The vertical singlet–triplet gap of the thionine cation, by partitioning

The thionine cation, C₁₂H₁₀N₃S⁺, has the SMILES Nc1ccc2nc3ccc(N)cc3[s+]c2c1, whose order numbers its heavy atoms. It is held planar, with these (y, z) in Å and their images under y → −y: N1 (−5.00, 0.90), C2 (−3.76, 0.37), C3 (−3.60, −1.05), C4 (−2.35, −1.60), C5 (−1.18, −0.78), N6 (0, −1.41), C12 (2.62, 1.20), C13 (1.35, 0.65), S14 (0, 1.70), H on N1 (−5.83, 0.32), H on N1 (−5.15, 1.90). The other hydrogens lie on the outer bisectors, with C–H = 1.09 Å. Ĥ is the Coulomb Hamiltonian of 18 π electrons (100 more are frozen) in 11 orbitals: π₁² π₂² π₃² π₄² π₅² π₆² π₇² π₈² π₉² of Hartree–Fock (RHF) in 6-31G, and the lowest 2 of the 7 virtual π combinations closest to the STO-3G space. Its rounded integrals define a finite-basis problem, not the continuum one. Energies are in mEh, with totals counted from E(RHF) = −1020.618 Eh. The Fock levels are π₁ −734, π₂ −691 (14% each on C10 and C2), π₃ −659 (22% each on N1 and N11), π₄ −607 (43% on S14), π₅ −595 (20% each on N1 and N11), π₆ −509, π₇ −505, π₈ −446 (30% on S14), π₉ −410 (17% each on C5 and C7), π₁₀ −89 (27% on N6) and π₁₁ 48 (17% each on C13 and C15). Percentages are uncertified weights of orbitals on atoms and, below, of vectors in excitations i → a of the RHF determinant (only the largest are listed). The active orbitals are then relaxed to minimize the mean energy of the two states below (CASSCF), and keep their names.

Bound G = E(triplet) − E(singlet) between the lowest states of each spin in these orbitals (labels in C₂v), from growing sets of perturbatively selected configurations. Bounds are rounded outwards. Widths are taken from the printed bounds; other table entries, intermediate steps and diagnostics use unrounded values.

As an exception, the bounds on G come from the printed bounds on the two energies. The Ritz bound U is rounded up.

Each set starts from the heaviest configuration in its spin's lowest state, as found by an untimed diagonalization. The kept configurations give a Ritz bound U, with residual r. Replacing Ĥ's block among the others by anything smaller gives a lower bound, as a small Schur complement. Two choices are a flat floor q, and a scaled diagonal U + κ(D − U), with D each configuration's mean energy. The best q and κ are found from that whole block, and proved by Cholesky factorizations. For small r, the scaled bound is usually about U − e₂/κ, where e₂ = Σr²/(D − U) is the second-order correction.

The singlet (620 ¹A₁ states) starts from RHF's occupations. Its largest second-order terms are 4.26 (π₉² → π₁₀²), 2.45 (π₇ π₉ → π₁₀ π₁₁) and 2.39 (π₉² → π₁₁²). With a residual norm of 148.57 and q = 112, the flat bound is 56.36 − √(55.64² + 148.57²) ≈ −102.3.
kept | ms | U | ‖r‖ | q | flat bound | e₂ | κ | scaled bound | state that limits κ
1 | 79 | 0.8 | 149 | 112 | −102.3 | 35.7 | 0.43 | −64.9 | 63% π₈ → π₁₀
5 | 77 | −7.4 | 130 | 119 | −90.1 | 24.5 | 0.46 | −53.9 | 58% π₈ → π₁₀
18 | 77 | −18.0 | 101 | 125 | −71.9 | 13.0 | 0.50 | −42.8 | 54% π₈ → π₁₀
52 | 77 | −27.5 | 55.9 | 131 | −48.9 | 3.28 | 0.53 | −34.1 | 48% π₈ → π₁₀
127 | 98 | −30.2 | 28.5 | 340 | −32.8 | 0.672 | 0.64 | −31.4 | 5.3% π₆ π₇ π₈ π₉ → π₁₀² π₁₁²
280 | 180 | −30.80 | 13.1 | 393 | −31.24 | 0.121 | 0.69 | −30.99 | 8.9% π₂ π₃ π₅ π₇ → π₁₀² π₁₁²
With 127 kept, the scaled bound is 0.47 under the uncertified −30.929, and the flat one 1.9.

The triplet (750 ³B₂ states) starts from π₉ → π₁₀. Its largest second-order terms are 7.01 (π₅ → π₁₀), 2.86 (π₅ π₉ → π₁₀ π₁₁) and 2.42 (π₉² → π₁₀ π₁₁). With a residual norm of 129.74 and q = 145, the flat bound is 116.43 − √(28.57² + 129.74²) ≈ −16.5.
kept | ms | U | ‖r‖ | q | flat bound | e₂ | κ | scaled bound | state that limits κ
1 | 130 | 87.9 | 130 | 145 | −16.5 | 35.3 | 0.35 | 20.3 | 71% π₆ → π₁₀
7 | 130 | 78.0 | 110 | 149 | −3.0 | 18.6 | 0.40 | 37.6 | 73% π₆ → π₁₀
18 | 130 | 73.4 | 97.9 | 247 | 28.0 | 13.4 | 0.53 | 49.0 | 27% π₈ π₉ → π₁₀²
60 | 150 | 65.8 | 67.5 | 311 | 47.0 | 5.66 | 0.59 | 55.9 | 8.2% π₄ π₈² → π₁₀² π₁₁
150 | 150 | 60.9 | 29.0 | 332 | 57.1 | 0.931 | 0.61 | 59.1 | 9.4% π₄ π₈² → π₁₀² π₁₁
340 | 280 | 59.97 | 11.1 | 544 | 59.68 | 0.101 | 0.69 | 59.80 | 4.5% π₂ π₃ π₆ π₉ → π₁₀² π₁₁²
With 150 kept, the scaled bound is 0.76 under the uncertified 59.859, and the flat one 2.8. Plain U − e₂ is no bound: with 60 kept it gives 60.14, above that 59.859. Ignoring the signs outside the kept 150, as Gershgorin's discs do, would cut κ from 0.61 to −0.68.

Factorizations show that no other symmetry of either spin in this space falls below its bound. Row by row, with the better lower bound, G lies in [19.5, 152.8], [45.0, 131.9], [67.0, 116.2], [83.4, 99.9], [89.3, 92.3] and [90.60, 90.96]. The last is [2.4653, 2.4752] eV, with a width of 0.40% of the uncertified |G| = 90.79 mEh. In this space the singlet is lower, as row 1 is the first to show.